Two qubits with Heisenberg exchange, and two modes with transverse coupling

With Pauli matrices X, Y, Z and untruncated oscillators a and b, in units of a's quantum,
H = 0.25(X₁X₂ + Y₁Y₂ + Z₁Z₂) + a†a + b†b + 0.5(X₁ − X₂)(a + a†) + 0.5X₂(b + b†).
Bound the ground energy E from below, by sums of squares and by constraints on the ground state's moments.

Bounds are rounded outwards (lower ones down, upper ones up). Gaps and percentages come from the printed numbers, unless stated otherwise.

H is real and commutes with X₁X₂ and Y₁Y₂(−1)^(a†a + b†b). A Ritz state with up to 12 quanta gives E ≤ −1.60643, which is S ≈ 0.856 below the uncoupled level at −0.750. Dropping the squares A†A with A = 0.5(X₁ − X₂) + a and A†A with A = 0.5X₂ + b leaves −0.75 + 0.75X₁X₂ + 0.25(Y₁Y₂ + Z₁Z₂), so E ≥ −2.0000, a gap of 0.46 S.

Any other squares A†A may be dropped too, if what remains acts on the qubits alone. Letting A combine a, a†, b, b† and qubit operators of the same symmetry gives −1.7187, closing 71% of that gap. Further terms in A, the best pair first, with the runners-up in brackets:
Y₁Y₂a and Y₁Y₂a†: −1.6501, 89% closed (in their place, the pair with Z₁Z₂a would reach about −1.6501 and that with Y₁Y₂b −1.6869).
Y₁Y₂b and Y₁Y₂b†: −1.6439, 90% closed (in their place, the pair with Z₁Z₂b would reach about −1.6439 and that with X₁X₂a −1.6501).

Pruned and rounded, such a certificate is H = R + Σ Qᵢⱼvᵢ†vⱼ, with Q positive semidefinite and given by its lower triangle:
v = (X₂, iY₁Z₂, iZ₁Y₂, a, a†, b, b†, Y₁Y₂a, Y₁Y₂a†),
Q = [0.476; 0.12, 0.263; −0.156, −0.093, 0.415; −0.115, 0.021, 0.018, 0.134; −0.051, −0.031, 0.018, −0.001, 0.023; 0.457, 0.027, −0.02, 0.017, 0.001, 0.986; 0.043, 0.027, −0.02, −0.001, −0.017, 0, 0.014; 0.11, 0.297, −0.478, 0.026, 0, −0.02, 0.008, 0.811; 0.058, 0.037, −0.022, 0, −0.026, −0.008, 0.02, 0.001, 0.032].
Expanding reproduces H's terms with oscillators, for example:
X₁a: 0.478 + 0.022 = 0.5
X₂a: −0.115 − 0.051 − 0.297 − 0.037 = −0.5
X₂b: 0.457 + 0.043 = 0.5
a†a: 0.134 + 0.023 + 0.811 + 0.032 = 1
b†b: 0.986 + 0.014 = 1
iY₁Z₂a: 0.11 − 0.058 − 0.021 − 0.031 = 0
iZ₁Y₂a: −0.018 + 0.018 = 0
iY₁Z₂b: −0.027 + 0.027 = 0
iZ₁Y₂b: 0.02 − 0.02 = 0
a²: −0.001 + 0.001 = 0
What remains is R = −1.223 + 0.436X₁X₂ + 0.062(Y₁Y₂ − Z₁Z₂), whose lowest eigenvalue gives E ≥ −1.659. This short version closes 87% of the first gap.

Allowing every A that is linear in the oscillators is the same as minimizing ⟨H⟩ over moments of degree 2 with all ⟨A†A⟩ ≥ 0, and gives −1.6439. An eigenstate also has ⟨[H, O]⟩ = 0, which that optimum violates. Of the most violated cases, these four gain most, with shares from unrounded bounds:
[H, X₁a] = −0.5 + 0.5X₁X₂ − X₁a + 0.5i(Y₁Z₂a − Z₁Y₂a) has the mean 0.086. Imposed alone, it closes 18% of what is left.
[H, X₂a] = 0.5 − 0.5X₁X₂ − X₂a − 0.5i(Y₁Z₂a − Z₁Y₂a) has the mean −0.086. Imposed alone, it closes 18% of what is left.
[H, X₁b] = −0.5X₁X₂ − X₁b + 0.5i(Y₁Z₂b − Z₁Y₂b) has the mean −0.043. Imposed alone, it closes 3.5% of what is left.
[H, X₂b] = −0.5 − X₂b − 0.5i(Y₁Z₂b − Z₁Y₂b) has the mean 0.043. Imposed alone, it closes 3.5% of what is left.
A ground state has ⟨O†[H, O]⟩ ≥ 0 as well, since O cannot lower its energy. The cases that limit the fourth moments are
O = a²: ⟨X₁a†²a − X₂a†²a + 2a†²a²⟩ ≤ 0.
O = ab: ⟨0.5(X₂a†b†a + X₁a†b†b − X₂a†b†b) + 2a†b†ab⟩ ≤ 0.
O = b²: ⟨X₂b†²b + 2b†²b²⟩ ≤ 0.

In the table O runs over the products whose commutator fits the degree, and ⟨Oᵢ†[H, Oⱼ]⟩ is a positive matrix.
constraints | moments | lower bound | gap/S | time
degree 2: squares | 35 | −1.6439 | 0.044 | 20 ms
and [H, O] | 35 | −1.6247 | 0.021 | 20 ms
and O†[H, O] | 35 | −1.6247 | 0.021 | 50 ms
degree 4: squares alone | 151 | −1.6439 | 0.044 | 0.2 s
and O†[H, O] for O = a², ab, b² | 151 | −1.6112 | 0.0056 | 0.1 s
and [H, O] | 151 | −1.6088 | 0.0028 | 0.2 s
and O†[H, O] | 151 | −1.60712* | 8.1e-4 | 0.4 s
*Proved, but the solver was too inaccurate to tell whether these constraints give more.
Squares of degree 4 alone gain nothing, as their quartic terms cannot cancel. The solver's residuals are bounded with the ground state's ‖aᵏψ‖ ≤ 1 and ‖bᵏψ‖ ≤ 0.5ᵏ, which follow from taking those powers for O. Maximizing ⟨H⟩ under the last row's constraints gives E ≤ −1.5982 with no trial state.

With ⟨H⟩ held below the Ritz bound, the sixth row encloses these moments of the equal mixture of ground states:
moment | first row's optimum (uncertified) | proved
⟨X₁X₂⟩ | −1.000 | [−1.000, −0.997]
⟨Y₁Y₂⟩ | −0.382 | [−0.36, −0.34]
⟨Z₁Z₂⟩ | −0.382 | [−0.36, −0.34]
⟨X₁a⟩ | −0.895 | [−0.864, −0.853]
⟨X₂a⟩ | 0.895 | [0.853, 0.864]
⟨X₂b⟩ | −0.447 | [−0.432, −0.427]
⟨a²⟩ | 0.895 | [0.853, 0.864]
⟨a†a⟩ | 0.828 | [0.76, 0.78]
⟨b†b⟩ | 0.207 | [0.191, 0.195]